The monomer–dimer gas on the simple cubic lattice with two types of bond

The infinite simple cubic lattice has sites A and B in each cell (r₁,r₂,r₃). With a bare letter meaning cell 0, the bonds of type 1 are the translates of A–A(0,1,0), A–A(0,0,1), A–B, B–B(0,1,0) and B–B(0,0,1); those of type 2 are the translates of A–B(−1,0,0). Dimers cover bonds, no two sharing a site, with activity z on type 1 and 2z on type 2, where z = 2. Bound the pressure p = lim (ln Z)/N per site.

Bounds are rounded outwards (lower ones down, upper ones up), and the gaps between them come from the printed numbers.

By Heilmann–Lieb the matching polynomial's roots are real, with squares x ≤ 4×6 = 24, as a path continues along bonds of total weight at most 6. So p is the mean of g(x) = ½ ln(1 + 2x), whose derivatives alternate in sign. By Godsil, ⟨xᵏ⟩ counts closed walks of length 2k on the tree of self-avoiding paths, each outward step weighted by its activity over z.

From any site, the paths of 1, 2, … steps weigh 7, 40, 230, 1272, 7100, and the closed walks of 2, 4, … steps 7, 7² + 5×6 + 2×5 = 89, 7³ + 2×7×40 + 5×6² + 2×5² + 230 = 1363, then 22893 and 406407.
With six rings of 4 bonds per cell, of total weight 12, the mean first departs from that on the tree of all non-reversing paths at k = 4: 22941 − 8×12/2 = 22893.

For k = 0, 1, …, the moments mₖ = ⟨xᵏ⟩ begin 1, 7, 89, 1363, 22893, 406407, 7486229, 141588475. The means of (24 − x)xᵏ begin 17, 79, 773, 9819, 143025, 2267539.

A Gauss, Radau or Lobatto rule replaces the spectrum by a few weighted nodes with the same moments up to order K, fixing none, one or both ends of x's range as nodes. The others are the roots of a polynomial that is orthogonal under the weight which vanishes at those ends. The rule integrates a Hermite interpolant of g, whose remainder has one sign, so rules with a node at 0 give lower bounds and the others upper bounds.
K = 1: Lobatto gives (17/24) g(0) + (7/24) g(24), so p ≥ 0.567.
   Gauss gives g(7), so p ≤ 1.355.
K = 2: Radau gives (40/89) g(0) + (49/89) g(89/7), so p ≥ 0.901.
   Radau gives (289/329) g(79/17) + (40/329) g(24) ≈ 1.024 + 0.237, so p ≤ 1.261.
K = 3: Lobatto gives (575/1546) g(0) + 0.56797 g(773/79) + (135/2246) g(24) ≈ 0 + 0.8587 + 0.1170, so p ≥ 0.975.
   Gauss, from the roots of 2x² − 37x + 81, gives 0.6676 g((37 − √721)/4) + 0.3324 g((37 + √721)/4) ≈ 0.602 + 0.581, so p ≤ 1.183.
K = 4: Radau, from the roots of 405x² − 9736x + 44927, gives 0.28535 g(0) + 0.49458 g(6.228) + 0.22007 g(17.81) ≈ 0 + 0.643 + 0.396, so p ≥ 1.039.
   Radau, from the roots of 1725x² − 26464x + 44543, gives 0.5877 g(1.925) + 0.3805 g(13.42) + 0.03181 g(24) ≈ 0.464 + 0.633 + 0.062, so p ≤ 1.159.
K = 5: Lobatto, from the roots of 44543x² − 927222x + 3536391, gives 0.25096 g(0) + 0.46201 g(5.029) + 0.26935 g(15.79) + 0.017676 g(24) ≈ 0 + 0.555 + 0.469 + 0.034, so p ≥ 1.058.
   Gauss, from the roots of 3205x³ − 95220x² + 691741x − 736022, gives 0.4799 g(1.280) + 0.366024 g(9.45912) + 0.1541 g(18.97) ≈ 0.305 + 0.548 + 0.282, so p ≤ 1.135.
K = 6: Radau, from the roots of 736022x³ − 25914501x² + 256154798x − 618009115, gives 0.2073 g(0) + 0.3995 g(3.573) + 0.2795 g(11.92) + 0.1137 g(19.72) ≈ 0 + 0.419 + 0.449 + 0.210, so p ≥ 1.078.
   Radau, from the roots of 5324962x³ − 140964723x² + 884825266x − 777721589, gives 0.43428 g(1.0465) + 0.35865 g(8.0158) + 0.1971 g(17.41) + 0.009951 g(24) ≈ 0.2452 + 0.5084 + 0.3527 + 0.0194, so p ≤ 1.126.

Gaps are relative to the last row's midpoint, p ≈ 1.10, and K = 9 is skipped.
K | p ≥ | p ≤ | gap/p
6 | 1.078 | 1.126 | 4.4%
7 | 1.084 | 1.117 | 3.0%
8 | 1.092 | 1.113 | 1.9%
10 | 1.0978 | 1.1071 | 0.85%
11 | 1.0989 | 1.1053 | 0.58%
These rules and 11 exact moments took 2 s. The Mayer series begins 7 − 89 + 5452/3 − 45786 ≈ −44051, with growing terms. At K = 8, knowing only x ≤ 48 gives p ≤ 1.115, and having no ceiling p ≤ 1.117, which multiply the gap by 1.1 and 1.2.

The covered share of the sites is ρ = ⟨zx/(1 + zx)⟩. Its derivatives in x alternate too, and the rules without the top node are Padé approximants. These are the first few.
ρ ≤ 7z/(1 + 7z) ≤ 0.9334
ρ ≥ 49z/(7 + 89z) ≥ 0.5297
ρ ≤ (14z + 81z²)/(2 + 37z + 81z²) = 0.8800
ρ ≥ (2835z + 32107z²)/(405 + 9736z + 44927z²) ≥ 0.6718
ρ ≤ (22435z + 381295z² + 736022z³)/(3205 + 95220z + 691741z² + 736022z³) ≤ 0.8429
K = 11 gives 0.773 ≤ ρ ≤ 0.797. The Bethe approximation, which ignores rings, gives p ≈ 1.0998, and that is not excluded by the bounds.